The anatomy of a DQG certificate for azete (C₃H₃N) with C1–C3 at 1.7 Å, (8e, 8o)

The model geometry is planar Cs, with these bond lengths in Å: C1–C2 1.33; C1–C3 1.53; C2–N 1.53; C3–N 1.27; C1–H1 1.07; C2–H2 1.07; C3–H3 1.08. Angles: C3–C1–C2 86°, H1–C1–C2 137°, H2–C2–C1 140°, H3–C3–C1 136°. From there C1–C3 is set to 1.7 Å, with the other exactly given coordinates fixed. H is the Coulomb Hamiltonian of 8 electrons in the 8 natural orbitals of a ¹A′ CASSCF/def2-SVP solution, with 10 inner orbitals (10 a′) kept full. This finite model is defined by its integrals in double precision, and its lower bounds say nothing about the continuum.

Orbitals (Cs labels; main atomic weights):
1 (a′): σ(C2–N); N 2p 42%, C2 2p 31%
2 (a′): σ(C1–C3); C1 2p 32%, C3 2p 29%, N 2p 10%
3 (a″): π(C–C, C–N); N 2p 28%, C2 2p 27%, C1 2p 23%
4 (a″): mixed π; C1 2p 27%, N 2p 25%, C3 2p 23%
5 (a″): mixed π; C3 2p 29%, C1 2p 26%, C2 2p 24%
6 (a″): π*(C–C, C–N); C2 2p 26%, N 2p 25%, C3 2p 25%
7 (a′): σ*(C1–C3); C3 2p 29%, C1 2p 29%, C3 2s 12%
8 (a′): σ*(C2–N); C2 2p 33%, N 2p 30%, C1/C3 2p 12%

The determinant Φ with occupations |22220000⟩ lies at −169.4908 hartree. E is H's lowest singlet eigenvalue, in millihartree (mEh) from there, and −E will be called the correlation energy. Which spin and symmetry blocks of the D, Q and G conditions carry the lower bound, and which squares hold its slack?

Energy bounds are rounded outwards (lower ones down, upper ones up). The gaps and percentages that follow come from the printed numbers, except the channels' shares in Φ and Ψ, which are rounded to add up to 100%.

⟨H⟩ is linear in the one- and two-electron density matrices (the moments), so its minimum under conditions that every state obeys is a lower bound, here certified in interval arithmetic. The minimizing moments are called the optimum. With annihilators a, occupations n = a†a and their total N, ⟨B†B⟩ ≥ 0 for any linear combination B of monomials aa (D), a†a† (Q) or a†a (G). For aaa (T1) or a†aa (T2), the three-electron terms cancel in ⟨B†B + BB†⟩ ≥ 0. T2′ is ⟨B†B + CC†⟩ ≥ 0, where C is of type a†aa and B adds single annihilators to it. The moments are spin-invariant, and obey the sum rules ⟨X(N − 8)⟩ = ⟨XS_z⟩ = 0 for X = 1 or a†a. So the 8 electrons form 10 singlet and 18 triplet pairs, as do the 8 holes. The singlet operators are P(p,q) = (a_p↑a_q↓ + a_q↑a_p↓)/√2, P(p,p) = a_p↑a_p↓ and C(p,q) = (a†_p↑a_q↑ + a†_p↓a_q↓)/√2, and the triplets are represented by R(p,q) = a_p↑a_q↑ and M(p,q) = a†_p↑a_q↓. Each condition thus splits into a singlet and a triplet channel, which are matrices with a row for each operator.

Full CI (900 ¹A′ functions) gives a state Ψ with the leading weights |22220000⟩ 0.859, |22111100⟩ 0.040, |22202000⟩ 0.028, |22200200⟩ 0.0097, |20220020⟩ 0.0089, |22022000⟩ 0.0085 and occupations 1.968, 1.950, 1.923, 1.864, 0.135, 0.080, 0.049, 0.032. Ψ proves E ≤ −137.392 and is numerically exact, so a lower bound's gap to that is its own slack. DQG gives E ≥ −153.89 in 0.2 s, a gap of 16.498 mEh, or 12% of the correlation energy.

The multipliers found write H − L = Σ w B†B, with L the bound and w ≥ 0 in mEh, up to the sum rules and the spin average. So in Φ the squares add up to −L = 153.89 mEh. These are the largest, with the leading terms of each normalized B (all such details are uncertified).
block | terms of B that annihilate Φ | its other terms | w | ⟨B†B⟩ in Φ | product
G singlet A′ | 0.66 C(2,7) − 0.51 C(1,8) + 0.32 C(3,6) + … | −0.14 C(5,4) + 0.11 C(7,2) + 0.11 C(6,3) − 0.07 C(8,1) + 0.04 C(1,1) + … | 779 | 0.049 | 38.2
G singlet A′ | 0.40 C(1,8) − 0.30 C(4,6) + 0.29 C(3,5) + … | 0.19 C(1,1) − 0.19 C(2,2) − 0.09 C(6,4) + 0.08 C(5,3) + 0.06 C(8,1) + … | 1219 | 0.026 | 31.7
G singlet A′ | 0.39 C(1,8) − 0.33 C(1,7) + 0.33 C(2,8) + … | 0.17 C(2,2) − 0.15 C(1,1) − 0.07 C(5,3) + 0.06 C(6,4) − 0.06 C(7,1) + … | 1062 | 0.020 | 21.2
G triplet A′ | 0.81 M(1,8) + 0.38 M(2,8) − 0.33 M(1,7) + … | −0.10 M(8,1) − 0.07 M(5,4) − 0.05 M(8,2) + 0.05 M(7,1) + 0.04 M(6,3) + … | 432 | 0.021 | 9.07
That is 65% of the sum.

In Ψ they add up to the gap, and the bound would be exact if every B annihilated Ψ. These are the largest there.
block | terms of B that annihilate Φ | its other terms | w | ⟨B†B⟩ in Ψ | product
G singlet A′ | 0.39 C(1,8) − 0.33 C(1,7) + 0.33 C(2,8) + … | 0.17 C(2,2) − 0.15 C(1,1) − 0.07 C(5,3) + 0.06 C(6,4) − 0.06 C(7,1) + … | 1062 | 0.0010 | 1.06
G singlet A′ | 0.40 C(1,8) − 0.30 C(4,6) + 0.29 C(3,5) + … | 0.19 C(1,1) − 0.19 C(2,2) − 0.09 C(6,4) + 0.08 C(5,3) + 0.06 C(8,1) + … | 1219 | 0.00087 | 1.06
G singlet A″ | 0.62 C(1,3) + 0.43 C(6,8) − 0.35 C(8,6) + … | none above 0.01 | 98.7 | 0.0089 | 0.878
G singlet A′ | 0.66 C(2,7) − 0.51 C(1,8) + 0.32 C(3,6) + … | −0.14 C(5,4) + 0.11 C(7,2) + 0.11 C(6,3) − 0.07 C(8,1) + 0.04 C(1,1) + … | 779 | 0.0011 | 0.857
That is 23% of the sum.

Each channel's share of those two sums, over all its squares before rounding, and the bound without it:
channel | rows | in Φ | in Ψ | E ≥ without it | factor on the gap
D singlet | 36 | 5% | 5% | −158.0 | ×1.25
D triplet | 28 | < 1% | 8% | −154.99 | ×1.07
Q singlet | 36 | 5% | 3% | −157.5 | ×1.22
Q triplet | 28 | < 1% | 4% | −154.12 | ×1.01
G singlet | 64 | 70% | 66% | −1000 | ×52.3
G triplet | 64 | 20% | 14% | −169.2 | ×1.93

Without the G singlet, the optimum violates G, for example on orbitals 3 [π(C–C, C–N)], 4, 5 [mixed π] and 6 [π*(C–C, C–N)]. Take B₁ = a†₄↑a₃↑, B₂ = a†₅↑a₆↑ and B₃ = a†₅↓a₆↓.
rounded mean of | Ψ | optimum
B₁†B₁ = n₃↑(1−n₄↑) = n₃↑ − n₃↑n₄↑ | 0.065 | 0.442
B₂†B₂ = (1−n₅↑)n₆↑ = n₆↑ − n₅↑n₆↑ | 0.037 | 0.255
B₃†B₃ = (1−n₅↓)n₆↓ = n₆↓ − n₅↓n₆↓ | 0.037 | 0.255
B₁†B₂ = a†₃↑a₄↑a†₅↑a₆↑ = a†₃↑a†₅↑a₆↑a₄↑ | 0.022 | 0.374
B₁†B₃ = a†₃↑a₄↑a†₅↓a₆↓ = a†₃↑a†₅↓a₆↓a₄↑ | 0.027 | 0.392
B₂†B₃ = a†₆↑a₅↑a†₅↓a₆↓ = −a†₅↓a†₆↑a₆↓a₅↑ | 0.019 | −0.041
For B = B₁ − B₂ − B₃, the last column gives ⟨B†B⟩ = 0.442 + 0.255 + 0.255 − 2×0.374 − 2×0.392 − 2×0.041 = −0.662, against 0.079 in Ψ.

Without the G triplet, the optimum violates G, for example on orbitals 5 [mixed π] and 6 [π*(C–C, C–N)]. Take B₁ = a†₆↑a₅↓ and B₂ = a†₅↑a₆↓.
rounded mean of | Ψ | optimum
B₁†B₁ = n₅↓(1−n₆↑) = n₅↓ − n₅↓n₆↑ | 0.045 | 0.044
B₂†B₂ = (1−n₅↑)n₆↓ = n₆↓ − n₅↑n₆↓ | 0.018 | 0.006
B₁†B₂ = a†₅↓a₆↑a†₅↑a₆↓ = −a†₅↑a†₅↓a₆↓a₆↑ | −0.023 | −0.027
In the last column the cross term's size exceeds the Cauchy–Schwarz limit √(0.044×0.006) = 0.016. For B = B₁ + 2B₂, ⟨B†B⟩ = 0.044 + 4×0.006 − 4×0.027 = −0.040, against 0.025 in Ψ.

Without the D singlet, the optimum violates D, for example on orbitals 4, 5 [mixed π] and 8 [σ*(C2–N)]. Take B₁ = a₄↓a₄↑, B₂ = a₅↓a₅↑ and B₃ = a₈↓a₈↑.
rounded mean of | Ψ | optimum
B₁†B₁ = n₄↑n₄↓ | 0.905 | 0.889
B₂†B₂ = n₅↑n₅↓ | 0.041 | 0.053
B₃†B₃ = n₈↑n₈↓ | 0.009 | 0.010
B₁†B₂ = a†₄↑a†₄↓a₅↓a₅↑ | −0.164 | −0.169
B₁†B₃ = a†₄↑a†₄↓a₈↓a₈↑ | −0.004 | −0.062
B₂†B₃ = a†₅↑a†₅↓a₈↓a₈↑ | 0.003 | −0.018
For B = B₁ + 3B₂ + 4B₃, the last column gives ⟨B†B⟩ = 0.889 + 9×0.053 + 16×0.010 − 6×0.169 − 8×0.062 − 24×0.018 = −0.416, against 0.474 in Ψ.

Without the Q singlet, the optimum violates Q, for example on orbitals 1 [σ(C2–N)] and 4, 5 [mixed π]. Take B₁ = a†₅↑a†₅↓, B₂ = a†₄↑a†₄↓ and B₃ = a†₁↑a†₁↓.
rounded mean of | Ψ | optimum
B₁†B₁ = (1−n₅↑)(1−n₅↓) = 1 − n₅↑ − n₅↓ + n₅↑n₅↓ | 0.906 | 0.892
B₂†B₂ = (1−n₄↑)(1−n₄↓) = 1 − n₄↑ − n₄↓ + n₄↑n₄↓ | 0.042 | 0.045
B₃†B₃ = (1−n₁↑)(1−n₁↓) = 1 − n₁↑ − n₁↓ + n₁↑n₁↓ | 0.008 | 0.010
B₁†B₂ = a₅↓a₅↑a†₄↑a†₄↓ = a†₄↑a†₄↓a₅↓a₅↑ | −0.164 | −0.164
B₁†B₃ = a₅↓a₅↑a†₁↑a†₁↓ = a†₁↑a†₁↓a₅↓a₅↑ | −0.008 | −0.065
B₂†B₃ = a₄↓a₄↑a†₁↑a†₁↓ = a†₁↑a†₁↓a₄↓a₄↑ | 0.002 | −0.018
For B = B₁ + 3B₂ + 3B₃, the last column gives ⟨B†B⟩ = 0.892 + 9×0.045 + 9×0.010 − 6×0.164 − 6×0.065 − 18×0.018 = −0.311, against 0.360 in Ψ.

Without the D triplet, the optimum violates D, for example on orbitals 3 [π(C–C, C–N)], 4, 5 [mixed π] and 6 [π*(C–C, C–N)]. Take B₁ = a₅↑a₃↑ and B₂ = a₆↑a₄↑.
rounded mean of | Ψ | optimum
B₁†B₁ = n₃↑n₅↑ | 0.0427 | 0.0612
B₂†B₂ = n₄↑n₆↑ | 0.0141 | 0.0054
B₁†B₂ = a†₃↑a†₅↑a₆↑a₄↑ | 0.0224 | 0.0243
In the last column the cross term's size exceeds the Cauchy–Schwarz limit √(0.0612×0.0054) = 0.0182. For B = B₁ − 2B₂, ⟨B†B⟩ = 0.0612 + 4×0.0054 − 4×0.0243 = −0.0144, against 0.0095 in Ψ.

Dropping a single symmetry block of G gives these lower bounds, and factors on the gap.
symmetry | rows | singlet | triplet
A′ | 32 | −964 (×50.1) | −169.1 (×1.92)
A″ | 32 | −160.8 (×1.42) | −153.90 (×1.00)

Adding three-index channels to DQG, one at a time:
added | rows | E ≥ | gap closed | seconds
T1 doublet | 168 | −143.86 | 61% | 0.5
T1 quartet | 56 | −151.76 | 13% | 0.2
T2′ doublet | 520 | −138.460 | 94% | 3.0
T2′ quartet | 224 | −144.75 | 55% | 0.5
all four | 968 | −138.458 | 94% | 4.0